Free energy of the Ising model with couplings of both signs in a field on the maple-leaf lattice with two types of bond

The infinite maple-leaf lattice has sites A to F in each cell (x,y). With a bare letter meaning cell 0, the bonds of type 1 are the translates of A–B, A–C, A–D, A–E(0,−1), B–C, B–D(−1,0), B–F(0,−1), C–E(−1,0), C–F, D–E, D–F and E–F; those of type 2 are the translates of A–F(0,−1), B–E(−1,0) and C–D. Each site has a spin + or −, and δᵢⱼ is 1 for equal spins and 0 otherwise, while uᵢ is 1 for + and 0 for −. The Boltzmann weight has a factor (3/4)^δᵢⱼ for each bond of type 1, (3/2)^δᵢⱼ for each bond of type 2 and 3^uᵢ for each site. Up to a shift of the energy's zero, that is H = −ΣJσᵢσⱼ − hΣσᵢ with βJ₁ = −0.144, βJ₂ = 0.203 and βh = 0.549. Z sums these weights on a box of N sites with free boundaries. Bound p = lim (ln Z)/N, which is −βf per site.

Bounds are rounded outwards (lower ones down, upper ones up). Gaps and percentages come from the printed numbers.

Give the states +, − independent probabilities (7/10, 3/10) on every site. By Gibbs–Bogoliubov, p is at least any state's entropy plus its mean log weight, here 0.61086 + (29/25) ln(3/4) + (29/100) ln(3/2) + (7/10) ln 3, so p ≥ 1.1637.

Order the sites by y, then x, then letter, and write the weight as a product of one factor W per site, which depends on that site and on a few earlier ones, its shield. Summing over the last site turns its W into a number R(shield), and so on backwards, so each site multiplies Z by between min R and max R. Moving a positive factor from some sites in one W to their translates in another leaves p unchanged, and can make R more even. Each site is numbered 0, and its shield 1, 2, … is the first k of its list, but always includes those before the semicolon, with which it interacts.
A: F(0,−1), E(0,−1); E(−1,0), D(−1,0), F(1,−1), E(1,−1), F(2,−1), F(−1,0), E(2,−1)
B: A, E(−1,0), D(−1,0), F(0,−1); F(1,−1), E(1,−1), F(−1,0), F(2,−1), E(2,−1)
C: B, A, E(−1,0); F(1,−1), E(1,−1), F(−1,0), F(2,−1), E(2,−1), F(−2,0)
D: C, A; F(1,−1), E(1,−1), F(2,−1), F(−1,0), E(−1,0), E(2,−1), F(3,−1)
E: D; F(1,−1), C, E(1,−1), F(2,−1), F(−1,0), E(−1,0), E(2,−1), F(3,−1)
F: E, D, C; F(−1,0), E(−1,0), F(2,−1), F(−2,0), F(1,−1), E(−2,0)

With nothing moved, only the sites that interact with site 0 matter.
A: W = (3/4)^δ₀₂ · (3/2)^δ₀₁ · 3^u₀, so R(++) = 27/8 + 1 = 35/8, R(+−) = 9/2 + 3/4 = 21/4, R(−+) = 9/4 + 3/2 = 15/4, R(−−) = 3 + 9/8 = 33/8.
B: W = (3/4)^(δ₀₁ + δ₀₃ + δ₀₄) · (3/2)^δ₀₂ · 3^u₀, so R(++++) = 371/128, R(+++−) = R(++−+) = R(−+++) = 105/32, R(++−−) = R(−++−) = R(−+−+) = 63/16, R(+−++) = 81/64 + 3/2 = 177/64, R(+−+−) = R(+−−+) = R(−−++) = 45/16, R(+−−−) = R(−−+−) = R(−−−+) = 99/32, R(−+−−) = 9/2 + 27/64 = 315/64, R(−−−−) = 465/128.
C: W = (3/4)^(δ₀₁ + δ₀₂ + δ₀₃) · 3^u₀, so R(+++) = 81/64 + 1 = 145/64, R(++−) = R(+−+) = R(−++) = 27/16 + 3/4 = 39/16, R(+−−) = R(−+−) = R(−−+) = 9/4 + 9/16 = 45/16, R(−−−) = 3 + 27/64 = 219/64.
D: W = (3/4)^δ₀₂ · (3/2)^δ₀₁ · 3^u₀, so R(++) = 27/8 + 1 = 35/8, R(+−) = 9/2 + 3/4 = 21/4, R(−+) = 9/4 + 3/2 = 15/4, R(−−) = 3 + 9/8 = 33/8.
E: W = (3/4)^δ₀₁ · 3^u₀, so R(+) = 9/4 + 1 = 13/4, R(−) = 3 + 3/4 = 15/4.
F: W = (3/4)^(δ₀₁ + δ₀₂ + δ₀₃) · 3^u₀, so R(+++) = 81/64 + 1 = 145/64, R(++−) = R(+−+) = R(−++) = 27/16 + 3/4 = 39/16, R(+−−) = R(−+−) = R(−−+) = 9/4 + 9/16 = 45/16, R(−−−) = 3 + 27/64 = 219/64.
Hence 15/4 × 177/64 × 145/64 × 15/4 × 13/4 × 145/64 ≤ e^(6p) ≤ 21/4 × 315/64 × 219/64 × 21/4 × 15/4 × 219/64, and 1.079 ≤ p ≤ 1.449.

At k = 1, move factors from 1 of A to 0 of F; 1 of B to 0 of A; 3 of B to 0 of D; 2 of B to 0 of E; 2 of C to 0 of A; 1 of C to 0 of B; 1 of E to 0 of D; 3 of F to 0 of C; 2 of F to 0 of D and 1 of F to 0 of E.
A: W = (3/4)^δ₀₂ · (3/2)^δ₀₁ · 3^u₀ · (5/6)^(u₀ + u₁) · (6/7)^u₀, so R(++) = 225/112 + 5/6 = 955/336, R(+−) = 75/28 + 5/8 = 185/56, R(−+) = 45/28 + 3/2 = 87/28, R(−−) = 15/7 + 9/8 = 183/56.
B: W = (3/4)^(δ₀₁ + δ₀₃ + δ₀₄) · (3/2)^δ₀₂ · 3^u₀ · (7/6)^(u₁ + u₃) · (4/5)^u₂ · (7/8)^u₀, so R(++++) = 2.898, R(+++−) = 3.228, R(++−+) = R(−+++) = 2.067 + 0.700 = 2.767, R(+−++) = 1.507 + 2.042 = 3.549, R(+−+−) = 3.541, R(+−−+) = R(−−++) = 3.035, R(−+−+) = R(−−−+) = 2.813, R(−+−−) = 3.488, R(−−−−) = 3.258, and otherwise R = 3.281.
C: W = (3/4)^(δ₀₁ + δ₀₂ + δ₀₃) · 3^u₀ · (6/5)^u₂ · (8/7)^u₁ · (6/7)^u₀, so R(+++) = 1401/490, R(++−) = 486/245 + 36/35 = 738/245, R(+−+) = 123/49, R(+−−) = 279/98, R(−++) = 369/140, R(−+−) = 837/280, R(−−+) = 27/14 + 9/16 = 279/112, R(−−−) = 1341/448.
D: W = (3/4)^δ₀₂ · (3/2)^δ₀₁ · 3^u₀ · (6/7)^(3u₀), so R(++) = 2.125 + 1 = 3.125, R(+−) = 2.834 + 0.750 = 3.584, R(−+) = 1.417 + 1.500 = 2.917, R(−−) = 1.889 + 1.125 = 3.014.
E: W = (3/4)^δ₀₁ · 3^u₀ · (5/4)^u₀ · (7/6)^(−u₀ + u₁), so R(+) = 45/16 + 7/6 = 191/48, R(−) = 45/14 + 3/4 = 111/28.
F: W = (3/4)^(δ₀₁ + δ₀₂ + δ₀₃) · 3^u₀ · (6/5)^u₀ · (7/6)^(u₁ + u₂ + u₃), so R(+++) = 2.412 + 1.588 = 4.000, R(++−) = R(+−+) = R(−++) = 2.756 + 1.021 = 3.777, R(+−−) = R(−+−) = R(−−+) = 3.150 + 0.656 = 3.806, R(−−−) = 3.600 + 0.422 = 4.022.
Hence, rounding outwards, 955/336 × 2.767 × 279/112 × 2.916 × 111/28 × 3.777 ≤ e^(6p) ≤ 185/56 × 3.549 × 738/245 × 3.584 × 191/48 × 4.022, and 1.125 ≤ p ≤ 1.269.

Next, arbitrary moved factors are optimized for each side separately, the lower one by a local search. The upper bound is then the Markov entropy decomposition, which replaces the entropy per site by that of a site given its shield. Gaps are relative to Δ = p − 1.0561, the gain over uniformly random states, which is 0.132 at the midpoint of the best bounds.
k | shield states | p ≥ | p ≤ | gap/Δ | time
1 | 42 | 1.181 | 1.195 | 11% | 0.2 s
2 | 44 | 1.1844 | 1.1938 | 7.1% | 0.2 s
3 | 56 | 1.1870 | 1.1909 | 3.0% | 0.2 s
4 | 96 | 1.18795 | 1.18873 | 0.59% | 0.3 s
5 | 192 | 1.188377 | 1.188464 | 0.066% | 0.3 s
6 | 384 | 1.188402 | 1.188430 | 0.021% | 0.6 s
7 | 768 | 1.188410 | 1.188423 | 0.0098% | 2 s
8 | 1,536 | 1.18841536 | 1.18841624 | 0.00067% | 7 s
9 | 3,072 | 1.18841554 | 1.18841601 | 0.00036% | 26 s

The Bethe approximation, 1.1866, lies 1.4% of Δ below the best lower bound. At k = 6, the upper bound is 1.449 with nothing moved, 1.2159 with one-site factors, 1.189181 with pairs, 1.188443 with triples and 1.188430 with four-site factors, as with all factors.

The local distribution that attains the k = 9 upper bound has, uncertified, ⟨δᵢⱼ⟩ = 0.507 on type 1, ⟨δᵢⱼ⟩ = 0.654 on type 2 and ⟨uᵢ⟩ = 0.678, against 0.580, 0.580 and 0.700 in the product state. With the weight 3^(uᵢ) changed to w^(uᵢ), the bounds on p are these.
w | product state ≥ | k = 6 ≥ | k = 6 ≤
3/2 | 0.724 | 0.756469 | 0.756529
2 | 0.896 | 0.926321 | 0.926371
5/2 | 1.040 | 1.067311 | 1.067349
3 | 1.163 | 1.188402 | 1.188430
4 | 1.369 | 1.389984 | 1.390000
5 | 1.537 | 1.5549081 | 1.5549171
8 | 1.914 | 1.9250812 | 1.9250836